Quantum Max Cut on a graph with 7 vertices and 14 edges

On 7 qubits, hᵢⱼ = (1 − SWAPᵢⱼ)/2 projects on a singlet. Bound the top eigenvalue λ of Σ hᵢⱼ over the 14 edges 1–2, 1–3, 2–3, 2–6, 2–7, 3–4, 3–6, 3–7, 4–5, 4–6, 4–7, 5–6, 5–7, 6–7.

Bounds are rounded outwards (lower ones down, upper ones up). Percentages come from the printed bounds, and the share of λ that the matching achieves is rounded down.

Any state's score bounds λ from below. A maximum cut, {1,4,6,7} | {2,3,5}, misses 2–3, 4–6, 4–7, 6–7, and scores 10/2 as a product state. Singlets on the matching 2–7, 3–6, 4–5 leave 1/4 on the other edges, and score 3 + 11/4 = 5.75.

From above, a star of d edges has Σh ≤ (d+1)/2, so the positive parts of 2⟨h⟩ − 1 form a fractional matching. Its dual, yᵢ + yⱼ ≥ 1 with y = 1/2 on every vertex, gives λ ≤ (14 + 3.5)/2 = 8.75.

Squares of Hermitian operators are nonnegative, and expand by h² = h and {hᵢⱼ, hᵢₖ} = (hᵢⱼ + hᵢₖ − hⱼₖ)/2. Images are under (6 7).
  (6 − 3(h₁₂ + h₂₆ + h₂₇) − 2h₂₃)² = 36 − 15(h₁₂ + h₂₆ + h₂₇) − 11h₂₃ − 3(h₁₃ + h₃₆ + h₃₇) − 4.5(h₁₆ + h₁₇ + h₆₇), weight 8
  (3 − (h₁₃ + h₃₆ + h₃₇) − 2h₃₄)² = 9 − 3(h₁₃ + h₃₆ + h₃₇) − 5h₃₄ − (h₁₄ + h₄₆ + h₄₇) − 0.5(h₁₆ + h₁₇ + h₆₇), weight 33
  (5 − 2h₄₅ − 3(h₅₆ + h₅₇))² = 25 − 10h₄₅ − 13.5(h₅₆ + h₅₇) − 3(h₄₆ + h₄₇) − 4.5h₆₇, weight 3
  (8 − 3(h₂₆ + h₃₆) − 4(h₄₆ + h₅₆) − 5h₆₇)² = 64 − 15(h₂₆ + h₃₆) − 18(h₄₆ + h₅₆) − 20h₆₇ − 4.5h₂₃ − 6(h₂₄ + h₂₅ + h₃₄ + h₃₅) − 7.5(h₂₇ + h₃₇) − 8h₄₅ − 10(h₄₇ + h₅₇), weight 4, 2 images
  (3 − 2(h₁₂ + h₁₃ + h₂₃))² = 9 − 6(h₁₂ + h₁₃ + h₂₃), weight 15
  (3 − 2(h₄₅ + h₄₆ + h₅₆))² = 9 − 6(h₄₅ + h₄₆ + h₅₆), weight 10, 2 images
The weighted sum is ≥ 0, with constant 8×36 + 33×9 + 3×25 + 2×4×64 + 15×9 + 2×10×9 = 1487. Dropping non-edges, each coefficient of −h should reach 213:
  1–2: 8×15 + 15×6 = 210, short by 3
  1–3: 8×3 + 33×3 + 15×6 = 213
  2–3: 8×11 + 2×4×4.5 + 15×6 = 214
  2–6, 2–7: 8×15 + 4×15 + 4×7.5 = 210, short by 3 each
  3–4: 33×5 + 2×4×6 = 213
  3–6, 3–7: 8×3 + 33×3 + 4×15 + 4×7.5 = 213
  4–5: 3×10 + 2×4×8 + 2×10×6 = 214
  4–6, 4–7: 33×1 + 3×3 + 4×18 + 4×10 + 10×6 = 214
  5–6, 5–7: 3×13.5 + 4×18 + 4×10 + 10×6 = 212.5, short by 0.5 each
  6–7: 8×4.5 + 33×0.5 + 3×4.5 + 2×4×20 = 226
Since h ≤ 1, λ ≤ (1487 + 10)/213 < 7.0282.

Diagonalization certifies 6.55828 ≤ λ ≤ 6.55829. Measured from the lower end, the stars are 33% off and these squares 7.2%. At level k of a hierarchy, a semidefinite program finds the best sum of squares of degree-k polynomials in Paulis or swaps:
  Pauli level 1 (16 moments): λ ≤ 8.4533, 29% off
  swap level 1 (81 moments): λ ≤ 6.6763, 1.8% off
  Pauli level 2 (81 moments): λ ≤ 6.6516, 1.4% off
  swap level 2 (141 moments, 0.5 s): λ ≤ 6.55829, <0.001% off

Uncertified ⟨h⟩ at swap level 1 (in brackets, the top eigenstate), for one edge of each symmetry class: 0.64 (0.56) on 1–2, 0.69 (0.68) on 1–3, 0.13 (0.13) on 2–3, 0.64 (0.67) on 2–6, 0.55 (0.61) on 3–4, 0.47 (0.51) on 3–6, 0.40 (0.45) on 4–5, 0.34 (0.18) on 4–6, 0.65 (0.70) on 5–6, 0.07 (0.00) on 6–7. The relaxation puts 7.691 on the 21 pairs within {1…7}, where a total spin ≥ 1/2 allows (7 − 1)(7 + 3)/8 = 7.5. That constraint alone gives 6.6005, closing 64% of the gap.

Total spin 7/2 scores 0. For each lower total spin S, the top eigenvalue, and its bound from swap level 1 with ⟨hS²⟩ = S(S+1)⟨h⟩ imposed:
  S = 5/2, irrep [6,1], dimension 7 − 1 = 6: x/2 ≈ 3.207, where x² − 10x + 23 = 0; bound 3.208
  S = 3/2, irrep [5,2], dimension 21 − 7 = 14: 5.378; bound 5.395
  S = 1/2, irrep [4,3], dimension 35 − 21 = 14: 6.558; bound 6.581
Only S = 1/2 has a bound reaching λ.

By the printed squares alone, the matching achieves 5.75/7.0282 ≥ 81.8% of λ.